Five electrons on a sphere

Five electrons move on a continuous sphere of radius R = 0.3 bohr. In units of R and ħ²/mR², and with angular momenta l, H = Σ½lᵢ² + ΣV over ten pairs, with V = 0.3/r along the chord r. E is the lowest level of symmetry ²Sᵉ.

Bounds are rounded outwards (lower ones down, upper ones up); a tiny safety margin can shift even round values. Gaps come from the printed numbers.

Shells l = 0, 1, 2, 3, … have energies 0, 1, 3, 6, … This symmetry first occurs in the configuration sp⁴, and has 1, 1, 1, 4, 2, 4, 6, … multiplets at kinetic energies 4, 5, 7, 8, 10, 11, 12, … So r ≤ 2 gives E ≥ 4 + 10 × 0.15 = 5.5.

In Legendre polynomials 1/r = ΣPₖ and r = 4/3 − (4/5)P₁ − (4/21)P₂ − … By exchange symmetry and angular momentum J, that state and the first of some other symmetries have these numbers of pairs.
pair | J | ⟨1/r⟩ = ⟨P₀⟩ + ⟨P₁⟩ + … | ⟨r⟩ | ²Sᵉ | ⁴Pᵉ | ²Pᵉ | ²Dᵉ
sp, antisymmetric | 1 | 1 − 1/3 = 2/3 | 8/5 | 3 | 7/2 | 2 | 3
sp, symmetric | 1 | 1 + 1/3 = 4/3 | 16/15 | 1 | 1/2 | 2 | 1
p², antisymmetric | 1 | 1 + 0 − 1/5 = 4/5 | 48/35 | 3 | 4 | 4 | 3
p², symmetric | 0 | 1 + 0 + 2/5 = 7/5 | 44/35 | 4/3 | 1/3 | 1/3 | 1/3
p², symmetric | 2 | 1 + 0 + 1/25 = 26/25 | 232/175 | 5/3 | 5/3 | 5/3 | 8/3
For ²Sᵉ, first order is 4 + 0.3 × (2.0000 + 1.3333 + 2.4000 + 1.8667 + 1.7333), so E ≤ 6.801. Bazley's V ≥ Π(ΠV⁻¹Π)⁻¹Π, with Π projecting on this configuration, puts 1/⟨r⟩ for ⟨1/r⟩, giving 4 + 0.3 × (1.8750 + 0.9375 + 2.1875 + 1.0606 + 1.2572) ≈ 6.195, but the untouched levels start at 5, so only that much is proved.

Projecting V + c on all products under a kinetic cut leaves the others above cut − 10c. For example 1/(V + 1.2) ≈ 0.682 − 0.101P₁ − 0.0743P₂ − 0.0576P₃ − … Against Rayleigh–Ritz there, relative to the Coulomb shift 2.74:
cut | multiplets | c | lower | upper | gap | time
8 | 3 | 0.1 | 6.405 | 6.780 | 14% | 70 ms
12 | 13 | 0.5 | 6.570 | 6.753 | 6.7% | 0.28 s
16 | 34 | 0.9 | 6.627 | 6.741 | 4.2% | 0.93 s
19 | 71 | 1.2 | 6.636 | 6.741 | 3.8% | 3.0 s
At the last cut c = 0 would give 6.569. Altogether 6.636 ≤ E ≤ 6.741. In the trial state's main configurations, the projected (and trial) state has weight 0.982 (0.975) in sp⁴, 0.013 (0.017) in s²p²d and 0.004 (0.006) in sp²d², and its pairs average P₁ ≈ −0.089 (−0.092), P₂ ≈ −0.004 (−0.006) and P₃ ≈ −0.004 (−0.006).

The same method encloses those other symmetries' lowest levels.
symmetry | first in | first order | lowest level | against E
⁴Pᵉ | sp⁴ | 4 + 0.3 × (2.3333 + 0.6667 + 3.2000 + 0.4667 + 1.7333) ≈ 6.520 | [6.423, 6.477] | 0.159 to 0.318 below
²Pᵉ | sp⁴ | 4 + 0.3 × (1.3333 + 2.6667 + 3.2000 + 0.4667 + 1.7333) ≈ 6.820 | [6.654, 6.751] | order undecided
²Dᵉ | sp⁴ | 4 + 0.3 × (2.0000 + 1.3333 + 2.4000 + 0.4667 + 2.7733) ≈ 6.692 | [6.543, 6.625] | 0.011 to 0.198 below